Bounds on two electrons on six charges 3/2 (triangle with its midpoints, R = 1.5 bohr) carried over from other molecules

Two electrons move in the continuum around fixed point charges: X(1), X(2) and X(3) form an equilateral triangle of side 2R, and X(4), X(5) and X(6) are the midpoints of the sides opposite them, in that order, where R = 1.5. In atomic units Ĥ = h₁ + h₂ + 1/r₁₂, with h = −∇²/2 − (3/2)/r_X(1) − (3/2)/r_X(2) − (3/2)/r_X(3) − (3/2)/r_X(4) − (3/2)/r_X(5) − (3/2)/r_X(6). Energies omit the Coulomb energy among the centres, 9·(9/4)/1.5 + 3·(9/4)/2.598 + 3·(9/4)/3 ≈ 18.348. The point group is D3h, with X(1) at (1.73, 0, 0) and X(4) at (−0.87, 0, 0) and the others placed by symmetry. How well do certified results for other charges and sizes bound the energy E of its lowest singlet and triplet, with no new integral?

Bounds are rounded outwards (lower ones down, upper ones up), with L/κ and its weighted sum rounded down and the cost of missing charge up. Percentages come from the printed numbers.

Let another molecule have the certified lower bound L, and fit on some of these centres when enlarged κ times. Scaling gives κT − ΣZ/r + 1/r₁₂ ≥ L/κ with its charges Z, where T is the kinetic energy. Averaging over equivalent placings shares those charges out. From a library of solved molecules of comparable charge and size, a linear program picks some, with weights w that use no more repulsion than Ĥ has (Σw ≤ 1), and leave a share t = 1 − Σwκ ≥ 0 of T. If charges totalling z are missing once w is rounded down, they and tT are bounded like a hydrogenic atom, which costs z²/t for singlets and 5z²/(8t) for triplets. Then E is at least Σ wL/κ less that cost. Each row names a molecule, its charges and the centres that it is put on, and κ is the first two centres' distance here over that in the molecule (rounded up if irrational).

singlets of diatomics | L | κ | Z at X(1) | Z at X(4) | L/κ | w
Li₂⁴⁺ (3, 3) on X(1), X(5) | −10.670 | 1.5/3 = 0.5 | 1 | 1 | −21.340 | 0.468
N₂¹²⁺ (7, 7) on X(1), X(4) | −57.682 | 2.598076/1.5 ≈ 1.73206 | 7/3 | 7/3 | −33.303 | 0.442
weighted sum |  | 0.99957052 | 2249/1500 | 2249/1500 | −24.7071 | 0.91

With z = 3·1/1500 + 3·1/1500 and t = 0.00042948, E ≥ −24.7071 − 0.0373 = −24.7444.

singlets of up to five centres | L | κ | Z at X(1) | Z at X(4) | L/κ | w
H₅³⁺ (1, 1, 1, 1, 1) on X(4), X(2), X(6), X(5), X(3) | −3.442 | 1.5/3 = 0.5 | 2/3 | 1 | −6.884 | 0.232
B₃¹³⁺ (5, 5, 5) on X(1), X(5), X(3) | −42.865 | 1.5/1 = 1.5 | 10/3 | 5/3 | −28.577 | 0.183
He₄⁶⁺ (2, 2, 2, 2) on X(1), X(5), X(4), X(6) | −10.002 | 1.5/2 = 0.75 | 2/3 | 2 | −13.336 | 0.481
Be₃¹⁰⁺ (4, 4, 4) on X(1), X(2), X(3) | −29.317 | 3/1.25 = 2.4 | 4 | 0 | −12.216 | 0.103
weighted sum |  | 0.99845 | 1123/750 | 1.499 | −14.4996 | 0.999

With z = 3·1/375 + 3·0.001 and t = 0.00155, E ≥ −14.4996 − 0.0781 = −14.5777.

singlets of up to six centres | L | κ | Z at X(1) | Z at X(4) | L/κ | w
H₆⁴⁺ (1, 1, 1, 1, 1, 1) on X(1), X(2), X(3), X(4), X(5), X(6) | −7.819 | 3/2.5 = 1.2 | 1 | 1 | −6.516 | 1/18
H₆⁴⁺ (1, 1, 1, 1, 1, 1) on X(1), X(2), X(3), X(4), X(5), X(6) | −5.476 | 3/4 = 0.75 | 1 | 1 | −7.302 | 4/9
He₆¹⁰⁺ (2, 2, 2, 2, 2, 2) on X(1), X(2), X(3), X(4), X(5), X(6) | −19.326 | 3/2.5 = 1.2 | 2 | 2 | −16.105 | 0.5
weighted sum |  | 1 | 1.5 | 1.5 | −11.6599 | 1

No charge is missing, so E ≥ −11.6599. From above, the library's best singlet trial function for this shape, that of He₆¹⁰⁺ (2, 2, 2, 2, 2, 2) on X(1), X(2), X(3), X(4), X(5), X(6), with κ = 1.2, has T ≤ 4.006, 1/r₁₂ ≤ 0.999 and Σ1/r ≥ 1.465 at X(1)/X(2)/X(3) and 2.589 at X(4)/X(5)/X(6), so E ≤ 4.006/1.2² + (0.999 − 4.5·1.465 − 4.5·2.589)/1.2 ≤ −11.588.

triplets of diatomics | L | κ | Z at X(1) | Z at X(4) | L/κ | w
Li₂⁴⁺ (3, 3) on X(1), X(5) | −10.670 | 1.5/3 = 0.5 | 1 | 1 | −21.340 | 0.349
B₂⁸⁺ (5, 5) on X(1), X(4) | −29.508 | 2.598076/2 ≈ 1.29904 | 5/3 | 5/3 | −22.716 | 0.451
C₂¹⁰⁺ (6, 6) on X(1), X(5) | −44.837 | 1.5/1.25 = 1.2 | 2 | 2 | −37.365 | 0.199
weighted sum |  | 0.99916704 | 562/375 | 562/375 | −25.1283 | 0.999

With z = 3·1/750 + 3·1/750 and t = 0.00083296, E ≥ −25.1283 − 0.0481 = −25.1764.

triplets of up to five centres | L | κ | Z at X(1) | Z at X(4) | L/κ | w
H₅³⁺ (1, 1, 1, 1, 1) on X(4), X(2), X(6), X(5), X(3) | −3.305 | 1.5/3 = 0.5 | 2/3 | 1 | −6.610 | 0.232
B₃¹³⁺ (5, 5, 5) on X(1), X(5), X(3) | −41.816 | 1.5/1 = 1.5 | 10/3 | 5/3 | −27.878 | 0.183
He₄⁶⁺ (2, 2, 2, 2) on X(1), X(5), X(4), X(6) | −9.590 | 1.5/2 = 0.75 | 2/3 | 2 | −12.787 | 0.481
Be₃¹⁰⁺ (4, 4, 4) on X(1), X(2), X(3) | −28.469 | 3/1.25 = 2.4 | 4 | 0 | −11.863 | 0.103
weighted sum |  | 0.99845 | 1123/750 | 1.499 | −14.0077 | 0.999

With z = 3·1/375 + 3·0.001 and t = 0.00155, E ≥ −14.0077 − 0.0488 = −14.0565.

triplets of up to six centres | L | κ | Z at X(1) | Z at X(4) | L/κ | w
H₆⁴⁺ (1, 1, 1, 1, 1, 1) on X(1), X(2), X(3), X(4), X(5), X(6) | −6.962 | 3/2.5 = 1.2 | 1 | 1 | −5.802 | 1/18
H₆⁴⁺ (1, 1, 1, 1, 1, 1) on X(1), X(2), X(3), X(4), X(5), X(6) | −5.094 | 3/4 = 0.75 | 1 | 1 | −6.792 | 4/9
He₆¹⁰⁺ (2, 2, 2, 2, 2, 2) on X(1), X(2), X(3), X(4), X(5), X(6) | −18.088 | 3/2.5 = 1.2 | 2 | 2 | −15.074 | 0.5
weighted sum |  | 1 | 1.5 | 1.5 | −10.8780 | 1

No charge is missing, so E ≥ −10.8780. From above, the library's best triplet trial function for this shape, that of He₆¹⁰⁺ (2, 2, 2, 2, 2, 2) on X(1), X(2), X(3), X(4), X(5), X(6), with κ = 1.2, has T ≤ 5.119, 1/r₁₂ ≤ 0.707 and Σ1/r ≥ 1.538 at X(1)/X(2)/X(3) and 2.446 at X(4)/X(5)/X(6), so E ≤ 5.119/1.2² + (0.707 − 4.5·1.538 − 4.5·2.446)/1.2 ≤ −10.795.

Solving this system directly shows the losses. In brackets is each bound's distance from the direct upper bound, relative to the ionization energy (the ion's ground energy, from a separate trial function, less this level's upper bound: −6.236 + 11.614 = 5.378 for ¹A₁′, −6.236 + 10.825 = 4.589 for ³E′):

spin | direct enclosure | direct, without electron repulsion | carried lower bounds | carried upper bound
singlet | [−11.6145624, −11.6144816] | −12.474 (16%) | −24.7444 (244%), −14.5777 (55%), −11.6599 (0.84%) | −11.588 (0.49%)
triplet | [−10.826437, −10.825702] | −11.410 (13%) | −25.1764 (313%), −14.0565 (70%), −10.8780 (1.1%) | −10.795 (0.67%)

The carried bounds alone put the triplet at least 0.7100 above the singlet.